How many s, p, d, f and g electrons does Es⁶⁺ have?

The einsteinium ion Es⁶⁺ has 93 electrons and a fixed nucleus, with H = Σᵢ(−½∇ᵢ² − 99/rᵢ) + W (continuum, nonrelativistic, atomic units), where W sums 1/rᵢⱼ over 4278 pairs. Let n count the electrons with orbital angular momentum l. Bound ⟨n⟩ in an exact ground state, of energy E.

Bounds are rounded outwards (lower ones down, upper ones up). The gap and percentages come from the printed numbers.

The Hartree–Fock determinant [Xe] 4f¹⁴ 5d¹⁰ 5f⁸ 6s² 6p⁵ ⁸G° gives E ≤ −30536. So for any number t, a lower bound L on H + tn gives, in the ground state, t⟨n⟩ ≥ L − E ≥ L + 30536. Smearing the 93 electrons to Gaussians of width s lowers their repulsion, and their difference from a screening charge (charges q shaped like exp(−r²/a²)) has a positive Coulomb energy. Dropping that square gives Onsager's inequality W ≥ Σᵢu(rᵢ) − D, with u(r) = maxₛ[Σq erf(r/√(a² + s²))/r − 1/(√(2π)s)] and D = ΣΣqq′/√(π(a² + a′²)). That leaves independent electrons, whose lowest levels we add up. At t = 0, (q, a) = (3.6, 0.021), (14.5, 0.075), (36.9, 0.23), (36.9, 0.7) gives D ≤ 11560.05 (the unrounded sum of self-energies near 246, 1118, 2362, 776 and cross terms near 756, 649, 214, 2496, 858, 2085). At a few radii, with one term for each Gaussian and the smeared electron's self-energy last, adding the terms as rounded:

r | best s | u(r) | screened charge 99 − ru
0.01 | 0.011 | 162 + 215 + 181 + 59 − 36 = 581 | 93.2
0.03 | 0.016 | 107 + 203 + 180 + 59 − 25 = 524 | 83.3
0.1 | 0.035 | 36.0 + 132.3 + 168.5 + 59.0 − 11.4 = 384.4 | 60.6
0.3 | 0.081 | 12.0 + 48.3 + 112.9 + 55.7 − 4.9 = 224.0 | 31.8
1 | 0.28 | 3.60 + 14.50 + 36.90 + 34.66 − 1.42 = 88.24 | 10.8
3 | 1.2 | 1.20 + 4.83 + 12.29 + 12.27 − 0.33 = 30.26 | 8.2

Lower bounds on the filled levels of −½∇² − 99/r + u are 1s² −4335.22, 2s² −771.20, 2p⁶ −750.02, 3s² −203.46, 3p⁶ −192.52, 3d¹⁰ −171.55, 4s² −56.15, 4p⁶ −50.86, 4d¹⁰ −40.82, 4f¹⁴ −26.81, 5s² −14.96, 5p⁶ −12.77, 5d¹⁰ −8.82, 6s² −4.71, 5f¹³ −4.07, so E ≥ −19448.57 − 11560.05 ≥ −31009. That gap, 473 or 1.5% of the upper bound's size, gets divided by t, so t can't be small, while a large t distorts the atom.

The term tn shifts every level of one l by t, so t > 0 bounds the count from below and t < 0 from above. Each time the screening is refitted and the levels are refilled. An l that the determinant leaves empty is only lowered. The table has the best t of a round series, and, if that gives information, a smaller and a larger one.

l | t | L | count
s | 100 | −30280 | ≥ 2.5
s | 200 | −29680 | ≥ 4.2
s | 500 | −28470 | ≥ 4.1
s | −20 | −31442 | ≤ 45.3
s | −50 | −32557 | ≤ 40.5
s | −100 | −34948 | ≤ 44.2
p | 100 | −29435 | ≥ 11.0
p | 200 | −28234 | ≥ 11.5
p | 500 | −26385 | ≥ 8.3
p | −20 | −31793 | ≤ 62.9
p | −50 | −33318 | ≤ 55.7
p | −100 | −36467 | ≤ 59.4
d | 20 | −30549 | ≥ −0.7 (no information)
d | 50 | −29985 | ≥ 11.0
d | 100 | −29485 | ≥ 10.5
d | −20 | −31889 | ≤ 67.7
d | −50 | −33524 | ≤ 59.8
d | −100 | −36876 | ≤ 63.4
f | 20 | −30713 | ≥ −8.9 (no information)
f | 50 | −30501 | ≥ 0.7
f | 100 | −30501 | ≥ 0.3
f | −20 | −31729 | ≤ 59.7
f | −50 | −33139 | ≤ 52.1
f | −100 | −36095 | ≤ 55.6
g | −20 | −31363 | ≤ 41.4
g | −50 | −32428 | ≤ 37.9
g | −100 | −35072 | ≤ 45.4

With the s levels raised by 200, (q, a) = (3.4, 0.02), (14.2, 0.074), (35.2, 0.22), (39.1, 0.7) gives D ≤ 11408.47 and, per electron, the lower bounds 1s² −4138.08, 2p⁶ −753.09, 2s² −574.00, 3p⁶ −194.80, 3d¹⁰ −173.84, 4p⁶ −52.84, 4d¹⁰ −42.81, 4f¹⁴ −28.81, 5p⁶ −13.55, 5d¹⁰ −9.51, 3s² −5.70, 5f¹⁴ −4.54, 6p⁵ −4.17, so H + tn ≥ −18270.59 − 11408.47 ≥ −29680. Compared with t = 0, the filling has 1 more in 5f and 5 more in 6p, with 2 fewer in 4s, 2 fewer in 5s and 2 fewer in 6s. Hence the s count is ≥ (−29680 + 30536)/200 ≥ 4.2.

With the p levels lowered by 50, (q, a) = (4.6, 0.024), (18, 0.09), (39.8, 0.28), (27.1, 1.9) gives D ≤ 9682.88 and, per electron, the lower bounds 1s² −4363.96, 2p⁶ −827.70, 2s² −798.94, 3p⁶ −269.06, 3s² −229.97, 3d¹⁰ −198.33, 4p⁶ −124.65, 5p⁶ −81.48, 4s² −79.89, 4d¹⁰ −64.82, 6p⁶ −64.82, 7p⁶ −57.15, 8p⁶ −53.67, 9p⁶ −52.19, 10p⁶ −51.49, 4f¹¹ −51.28, so H + tn ≥ −23634.36 − 9682.88 ≥ −33318. Compared with t = 0, the filling has 6 more in 6p, 6 more in 7p, 6 more in 8p, 6 more in 9p and 6 more in 10p, with 3 fewer in 4f, 2 fewer in 5s, 10 fewer in 5d, 13 fewer in 5f and 2 fewer in 6s. Hence the p count is ≤ (−33318 + 30536)/(−50) ≤ 55.7.

With the f levels raised by 50, (q, a) = (4.3, 0.023), (18.1, 0.085), (30.2, 0.28), (39.6, 0.83) gives D ≤ 10279.61 and, per electron, the lower bounds 1s² −4357.90, 2s² −795.41, 2p⁶ −773.79, 3s² −227.11, 3p⁶ −216.30, 3d¹⁰ −195.82, 4s² −71.96, 4p⁶ −66.82, 4d¹⁰ −57.33, 5s² −22.12, 5p⁶ −19.73, 5d¹⁰ −15.39, 6s² −6.48, 6p⁶ −5.56, 6d¹⁰ −4.00, 5g¹¹ −3.63, so H + tn ≥ −20220.49 − 10279.61 ≥ −30501. Compared with t = 0, the filling has 11 more in 5g, 6 more in 6p and 10 more in 6d, with 14 fewer in 4f and 13 fewer in 5f. Hence the f count is ≥ (−30501 + 30536)/50 ≥ 0.7.

Taking the best rows, and that each count lies between 0 and 93:

l | determinant | certified
s | 2 + 2 + 2 + 2 + 2 + 2 | 4.2 to 40.5
p | 6 + 6 + 6 + 6 + 5 | 11.5 to 55.7
d | 10 + 10 + 10 | 11.0 to 59.8
f | 14 + 8 | 0.7 to 52.1
g | 0 | 0.0 to 37.9

The lower bounds account for 27.4 of the 93 electrons, or 29%. The table shows a positive mean count for s, p, d and f, and leaves that open for g.